Temple's bound for He₂H₃⁶⁺ as an uneven chain

Nuclei 1–5, of charges 1, 2, 1, 2, 1, are fixed on the z axis at 0, 1.2, 2, 2.8 and 4. An electron in ℝ³, at distances r₁, …, r₅ from them, has H = −½Δ − 1/r₁ − 2/r₂ − 1/r₃ − 2/r₄ − 1/r₅ in atomic units. We enclose its ground energy E from a trial function's mean ⟨H⟩ and variance σ².

Bounds are rounded outwards (lower ones down, upper ones up), and gaps come from the printed numbers. Each basis's ⟨H⟩ and Eckart's numerator are rounded up, and ρ and Eckart's denominator down.

The point group D∞h makes the sites within {1,5} and {2,4} equivalent. The distances, which the sums use unrounded, are
site | to 1 | to 2 | to 3 | to 4 | to 5 | others' charge/distance, summed | ⟨H⟩ in its 1s orbital
1 | 0 | 1.2 | 2 | 2.8 | 4 | 3.13 | −3.26
2 | 1.2 | 0 | 0.8 | 1.6 | 2.8 | 3.69 | −5.53
3 | 2 | 0.8 | 0 | 0.8 | 2 | 6.00 | −4.63

The ground state has no node, so the group leaves it unchanged, and all trial functions below are invariant too. If ρ is at most the next level of that symmetry, then ⟨(H−E)(H−ρ)⟩ ≥ 0, so E ≥ ⟨H⟩ − σ²/(ρ − ⟨H⟩) once ⟨H⟩ < ρ. Birman–Schwinger with N Sturmian shells on each of the 5 sites and a bounded tail certifies these floors under the first three such levels:
N | lowest | second | third | time
2 | −7.36 | −4.97 | −4.53 | 20 ms
4 | −6.31 | −3.67 | −2.91 | 20 ms
6 | −6.17 | −3.46 | −2.66 | 20 ms
8 | −6.13 | −3.43 | −2.60 | 30 ms
12 | −6.12 | −3.41 | −2.58 | 70 ms
20 | −6.105 | −3.404 | −2.567 | 0.3 s
So take ρ = −3.41.

As a first trial function u, add up
e^(−2.5rᵢ²) for i = 1,5;
10e^(−2.5rᵢ²) + 7e^(−15rᵢ²) for i = 2,4;
3e^(−0.5r₃²) + 10e^(−2.5r₃²) + 2e^(−15r₃²).
With T = −½Δ and V = T − H, normalized u has ⟨T⟩ = 2.30, ⟨V⟩ = 8.37, ‖Tu‖² = 16.86, 2⟨Tu,Vu⟩ = 61.28 and ⟨V²⟩ = 85.22. So ⟨H⟩ is in [−6.07, −6.06] and σ² = ‖Hu‖² − ⟨H⟩² ≈ 16.86 − 61.28 + 85.22 − 36.83, from unrounded integrals, is at most 3.98, which gives E ≥ −6.07 − 3.98/2.65 ≥ −7.58.

Now give each site Gaussians with exponents 0.12×2.5ʲ, j = 0–31 for s, 1–10 for p, 1–6 for d and 2–4 for f, and keep their combinations of that symmetry; the interval integrals take 4.5 s. Temple uses the Ritz vector, and Lehmann's bound is Temple's maximized over the basis, which grows in j or in angular momentum, whichever gives the smaller σ². The split is the percentage of σ² within 0.05 of a site, from 0.05 to 0.5, and beyond 0.5 (uncertified).
basis | size | ⟨H⟩ | σ² ≤ | split | Temple | Lehmann | its gap/(−E)
s, j≤3 | 12 | −5.941 | 5.09 | 37/54/9 | −7.96 | −7.28 | 22%
s, j≤6 | 21 | −6.094 | 2.88 | 84/15/1 | −7.17 | −6.81 | 12%
s, j≤10 | 33 | −6.097 | 0.626 | 85/13/2 | −6.33 | −6.31 | 3.5%
s, j≤15 | 48 | −6.0979 | 0.153 | 40/50/10 | −6.155 | −6.140 | 0.69%
sp, j≤15 | 68 | −6.1018 | 0.0694 | 82/13/5 | −6.128 | −6.126 | 0.40%
sp, j≤20 | 83 | −6.10189 | 0.0182 | 33/48/19 | −6.1087 | −6.1083 | 0.11%
spd, j≤20 | 101 | −6.10230 | 0.00589 | 97/2/1 | −6.1045 | −6.1045 | 0.036%
spd, j≤25 | 116 | −6.102307 | 0.000774 | 77/16/7 | −6.10260 | −6.10258 | 0.0045%
spd, j≤31 | 134 | −6.1023078 | 0.000233 | 24/55/21 | −6.102395 | −6.102378 | 0.0012%
spdf, j≤31 | 140 | −6.1023083 | 0.000187 | 26/52/22 | −6.102378 | −6.102367 | 0.00096%
In the last row Temple's bound is 0.000187/2.69 ≈ 7.0×10⁻⁵ under ⟨H⟩, and beats the Sturmian floor −6.105.

Raising the top exponent from 1.1×10⁷ to 1.1×10⁹ divides σ² by 7.6 and lifts Temple's bound by 0.0019, while the unrounded ⟨H⟩ moves by less than 10⁻⁹. A missing cusp costs variance in proportion to (charge × ψ)² at the site. The best ψ has |ψ| = 0.077 at {1,5}, |ψ| = 1.1 at {2,4} and |ψ| = 0.91 at {3}, which, counting every site, predicts shares of <1%, 92% and 8%; within 0.05 of the sites, the row spd, j≤20 has <1%, 92% and 8%.

Leaving out some of the 140 functions moves the two unrounded bounds as follows:
left out | ⟨H⟩ rises by | Lehmann falls by
j>10 | 1.8×10⁻⁵ | 0.16
exponents up to 0.3 | 2.8×10⁻⁵ | 4.7×10⁻⁵
p | 0.00038 | 0.0026
d | 0.00025 | 0.0028
f | 5.2×10⁻⁷ | 1.1×10⁻⁵
those on {1,5} | 0.00039 | 0.00031
those on {2,4} | 0.13 | 0.51
those on {3} | 0.011 | 0.012

With ρ = −4.97 from N = 2, Temple's last gap would be 0.00017 in place of 7.0×10⁻⁵. Ignoring symmetry, ρ couldn't exceed the first excited level, about −5.09 (uncertified), which would widen the gap at least 2.6-fold. Lehmann's method with two levels under ρ = −2.57 gives E ≥ −6.102353. Its floor for the second level of this symmetry, with the second Ritz value, puts that level in [−3.40209, −3.40198], which is [2.70021, 2.70038] above E. By Eckart's inequality, at most (⟨H⟩ − E)/(ρ − E) ≤ 4.5×10⁻⁵/2.69 ≤ 1.7×10⁻⁵ of the last Ritz vector's squared norm lies outside the true state. Altogether −6.102353 ≤ E ≤ −6.1023083.